Lowest level of a polyomino of 14 squares with free and attractive walls

· A · · ·
· B · · ·
C D E F G
H I J K ·
L M N · ·

In the union of these 14 unit squares, a particle has the energy ∫|∇ψ|² + ∮αψ², so that ∂ψ/∂n + αψ = 0 on the boundary. Here α = −1 along the left of CHL and the right of N; and α = 0 (free, or Neumann) on every other wall. Bound the lowest eigenvalue λ, in the continuum. Also bound s = ∫ψ² over the walls with α = −1, for the normalized ground state.

Bounds are rounded outwards (lower ones down, upper ones up). Gaps and the bounds on s come from the printed numbers.

A constant ψ gives λ ≤ (−1×4)/14 = −2/7. Along a straight run of squares, the energy per unit probability is at least the lowest level of an interval with the same length and end coefficients.

direction | runs | length | α at the ends | level ≥
along x | A, B | 1 | 0, 0 | 0
along x | CDEFG | 5 | −1, 0 | −1.001
along x | HIJK | 4 | −1, 0 | −1.002
along x | LMN | 3 | −1, −1 | −1.170
along y | ABDIM | 5 | 0, 0 | 0
along y | CHL, EJN | 3 | 0, 0 | 0
along y | FK | 2 | 0, 0 | 0
along y | G | 1 | 0, 0 | 0

No square's two runs are cheaper than L's, so slicing gives λ ≥ −1.17.

From above, try a piecewise bilinear ψ with these corner values:

 ·  1  1  ·  ·  ·
 ·  1  1  ·  ·  ·
16  4  2  1  0  0
16  6  2  1  1  0
17  6  3  2  1  ·
17  6  3  4  ·  ·

Summed over A to N, ∫|∇ψ|² = (0 + 34 + 736 + 64 + 6 + 4 + 4 + 664 + 76 + 12 + 4 + 726 + 54 + 10)/6 = 399 and ∫ψ² = (36 + 160 + 4336 + 472 + 84 + 22 + 4 + 4888 + 688 + 150 + 58 + 5124 + 756 + 328)/36 = 2851/6. The integral of ψ² is 2480/3 where α = −1. So λ ≤ −2566/2851 ≤ −0.9000.

Hersch's method gives each shared edge its own number p, and adds p∫ψ² over that edge to the energy on one side and −p∫ψ² on the other, which changes nothing in total. Each square then separates into intervals with these Robin coefficients at their ends (α at walls), and λ is at least the lowest square's level. The table gives each interval's two coefficients and its ground state, with rounded constants and coordinates measured within the square, and adds up the exact levels, each rounded down.

square | x ends: ground state | y ends: ground state | level ≥
A | (0, 0): 1 | (−0.76, 0): cosh(0.999(1−y)) | −0.998
B | (0, 0): 1 | (−0.963, 0.76): cosh(0.999(1−y) + 1.0) | −0.999
C | (−1, 1.197): sinh(0.970(1−x) + 1.1) | (−0.056, 0): cosh(0.239(1−y)) | −0.942 − 0.058 = −1.000
D | (−1.197, 0.763): cosh(1.25(1−x) + 0.71) | (−0.127, 0.963): cos(0.744y + 0.17) | −1.552 + 0.553 = −0.999
E | (−0.763, 0.659): cosh(0.792(1−x) + 1.2) | (−0.33, 0): cosh(0.608(1−y)) | −0.628 − 0.370 = −0.998
F | (−0.659, 0.76): sinh(0.622(1−x) + 1.2) | (−0.511, 0): cosh(0.782(1−y)) | −0.388 − 0.612 = −1.000
G | (−0.76, 0): cosh(0.999(1−x)) | (0, 0): 1 | −0.998
H | (−1, 0.939): cosh(1.01(1−x) + 1.7) | (−0.033, 0.056): cos(0.145y + 0.22) | −1.020 + 0.020 = −1.000
I | (−0.939, 0.543): cosh(1.02(1−x) + 0.60) | (−0.081, 0.127): cos(0.188y + 0.41) | −1.034 + 0.035 = −0.999
J | (−0.543, 0.997): sinh(0.276(1−x) + 0.28) | (−0.832, 0.33): cosh(0.960(1−y) + 0.36) | −0.076 − 0.923 = −0.999
K | (−0.997, 0): cosh(1.20(1−x)) | (0, 0.511): cos(0.659y) | −1.434 + 0.434 = −1.000
L | (−1, 0.903): cosh(1.02(1−x) + 1.4) | (0, 0.033): cos(0.181y) | −1.032 + 0.032 = −1.000
M | (−0.903, 0.298): cosh(1.04(1−x) + 0.30) | (0, 0.081): cos(0.281y) | −1.078 + 0.078 = −1.000
N | (−0.298, −1): cosh(1.28x − 0.24) | (0, 0.832): cos(0.803y) | −1.644 + 0.644 = −1.000

Hence λ ≥ −1.000, set by C, F, H, K, L, M and N. Subdividing tightens this. Each row below uses the optimal p on its grid for the lower bound, and Rayleigh–Ritz with piecewise biquadratic functions for the upper one. Graded parts grow as 1:3:5:… from both ends.

parts per side | numbers p | functions | lower | upper | gap/(−upper) | time
1 | 18 | 77 | −0.999 | −0.984 | 1.5% | 5 ms
2 equal | 92 | 265 | −0.9923 | −0.9870 | 0.54% | 10 ms
4 graded | 408 | 977 | −0.9894 | −0.9878 | 0.16% | 30 ms
8 graded | 1712 | 3745 | −0.98845 | −0.98805 | 0.040% | 0.1 s
16 graded | 7008 | 14657 | −0.98818 | −0.98807 | 0.011% | 0.5 s

If α = −1 is changed to β, the old ground state shows that the new level is at most −0.98807 + (β + 1)s.

β | lower | upper | hence
−1.5 | −2.2352 | −2.2349 | s ≤ 2.50
−1.1 | −1.1956 | −1.1954 | s ≤ 2.08
−0.9 | −0.80250 | −0.80231 | s ≥ 1.85
−0.5 | −0.27385 | −0.27373 | s ≥ 1.42

The best biquadratic trial state has s = 1.97, with 97.8% along the left of CHL and 2.2% along the right of N.